Is there a gap in a qubit chain with the moves 010 ↔ 111 and 011 ↔ 100?

Each site of an infinite chain has the states |0⟩, |1⟩, and H = Σhᵢ, where hᵢ acts on 3 consecutive sites as P₁ + P₂ + P₃, with orthogonal projectors on
P₁: 2|010⟩ − |111⟩
P₂: 2|011⟩ − 3|100⟩
P₃: the span of |101⟩, |110⟩
Bound Δ, the infimum of the positive spectrum over all finite defects and domain walls between zero-energy states.

All bounds are rounded outwards (lower ones down, upper ones up). The percentage width comes from the printed bounds, as does the percentage after “at least”, which is rounded down.

Up to period 3, the repeating pattern on which no term acts is 0.

Upper bounds. H maps a finite defect in such patterns only to other shapes and positions of it, and any positive level among these is at least Δ (z is the Bloch phase per step, tried at ±1). A search of hundreds of defects for low levels gave this example:
- …000 10001011 000… reaches more than 1000 shapes. Keeping 3, 10, 40, 200, 1000 of them, always adding the narrowest neighbour (widths up to 8, 8, 8, 9, 12), and minimizing ⟨H²⟩/⟨H⟩, which ignores zero modes, gives Δ ≤ 2.88, 1.0733, 1.06888, 1.06872, 1.06871, the last at z = 1.

On 4 sites, h₁+h₂ splits the strings on which it acts into connected classes:
0010 0111 1001: [[52,−26,0], [−26,33,−30], [0,−30,45]]/65, characteristic polynomial x(65x² − 130x + 61), eigenvalues 0, (65 − 2√65)/65, (65 + 2√65)/65
0011 0100 1110: [[20,−30,0], [−30,97,−26], [0,−26,78]]/65, characteristic polynomial (x − 1)(65x² − 130x + 16), eigenvalues (65 − 7√65)/65, 1, (65 + 7√65)/65
0101 1010 1111: [[9,0,−2], [0,9,−2], [−2,−2,2]]/5, eigenvalues 1/5, 9/5, 2
0110 1000: [[17,−6], [−6,9]]/13, characteristic polynomial 13x² − 26x + 9, eigenvalues (13 − 2√13)/13, (13 + 2√13)/13
1011 1100: [[17,−6], [−6,22]]/13, eigenvalues 1, 2
1101: 2

On 5 sites, h₁+h₂+h₃ has these lowest classes:
00010 00111 01001 11101: [[52,−26,0,0], [−26,33,−30,0], [0,−30,97,−26], [0,0,−26,143]]/65, characteristic polynomial 325x⁴ − 1625x³ + 2595x² − 1415x + 128, eigenvalues 0.112, 0.962, 1.52, 2.40
00011 00100 01110 10010 10111 11001: [[20,−30,0,0,0,0], [−30,97,−26,0,0,0], [0,−26,98,−30,0,0], [0,0,−30,97,−26,0], [0,0,0,−26,98,−30], [0,0,0,0,−30,110]]/65, eigenvalues 0.134, 0.791, 1.16, 1.61, …
00101 01010 01111 10011 10100 11110: [[117,0,−26,0,0,0], [0,169,−26,0,0,−26], [−26,−26,46,−30,0,0], [0,0,−30,65,−30,0], [0,0,0,−30,162,−26], [0,−26,0,0,−26,91]]/65, eigenvalues 0.217, 1.10, 1.22, 1.93, …
00110 01000 11011 11100: [[85,−30,0,0], [−30,97,0,−26], [0,0,150,−30], [0,−26,−30,123]]/65, characteristic polynomial (x − 2)(65x³ − 325x² + 487x − 219), eigenvalues 0.849, 1.49, 2, 2.66
01011 01100 10000 10101 11010 11111: [[137,−30,0,0,0,−26], [−30,130,−30,0,0,0], [0,−30,45,0,0,0], [0,0,0,182,0,−26], [0,0,0,0,182,−26], [−26,0,0,−26,−26,39]]/65, eigenvalues 0.364, 0.540, 1.75, 2.59, …
01101 10001: [[30,−6], [−6,9]]/13, characteristic polynomial 13x² − 39x + 18, eigenvalues (39 − 3√65)/26, (39 + 3√65)/26

A short certificate, checked exactly, is M = 0.6{h₁,h₂} + 0.4{h₂,h₃} + 0.75{h₁,h₃} + 0.25{h₂,h₄} + {h₁,h₄} + ΣᵢΣ_P aᵢ(P) Pᵢ ≥ 0, where h = ΣP:
projector | a₁, a₂, a₃, a₄ | 1 − Σa
P₁ | −0.15, 0.35, 0.05, 0.44 | 0.31
P₂ | 0.48, −0.2, 0.4, 0.01 | 0.31
P₃ | −0.35, 0.2, 0.6, 0.24 | 0.31
The anticommutators have total weight 1 at each distance up to 3, as in H², and farther terms commute and have products ≥ 0. So the translates of M add up to at most H² − 0.31H, and Δ ≥ 0.31.

Lower bounds. Let εₘ be the least nonzero level of m consecutive terms with open ends. Terms more than 2 apart commute, so their products are ≥ 0, and ‖h‖ ≤ 1. Squaring the block and adding its translates, as Knabe did, then gives Δ ≥ (mεₘ − 2²)/(m − 2), which no length below makes positive. More flexibly, a semidefinite program makes Σᵢⱼhᵢhⱼ/(m − |i − j|) − γΣhᵢ/m + Y⊗1 − 1⊗Y ≥ 0 on the block, where Y acts on the excited states of m − 1 terms, within each class of strings that they connect. Over all translates Y cancels and only distant products are missing, so H² ≥ γH and Δ ≥ γ.
m | largest matrix | εₘ ≥ | in the class of | unknowns in Y | γ | seconds
3 | 6 | 0.1118 | 00010 | 22 | 0.127 | 0.05
4 | 13 | 0.1124 | 000010 | 89 | 0.994 | 0.06
5 | 26 | 0.1124 | 0000010 | 396 | 1.0641 | 0.2
6 | 51 | 0.1124 | 00000010 | 1652 | 1.0676 | 2
7 | 102 | 0.1124 | 000000010 | 6579 | 1.06862 | 49
8 | 205 | 0.1124 | 0000000010 | – | not run | 0.1

What mattered at m = 6. Each version of that inequality is limited by a worst block state (uncertified), whose products at distance 0, 1, … add up to about the best γ, in units of its energy. With Y = 0 it has ≈0, ≈0, <1, 51, 43, 6% of its energy on successive terms, whereas Y forces equal shares.
version | % of its energy in the leading parts of h | products by distance | γ
Y = 0 | P₁: 54, P₂: 41, P₃: 5 | 1.000, −0.969, −0.134, 0.017, 0.003, ≈0 | none
no products beyond distance 2 | P₁: 61, P₃: 35, P₂: 4 | 1.000, −0.375, −0.068 | 0.556
full | P₂: 36, P₃: 32, P₁: 32 | 1.000, 0.244, −0.243, 0.050, 0.014, 0.002 | 1.0676

So 1.06862 ≤ Δ ≤ 1.06871, a width of 0.0084% of the upper bound. The level ε₈ ≤ 0.1125, with ≈0, ≈0, ≈0, ≈0, <1, 50, 44, 6% of its energy on successive terms, lies at least 89% below Δ: the ends put it inside the bulk gap.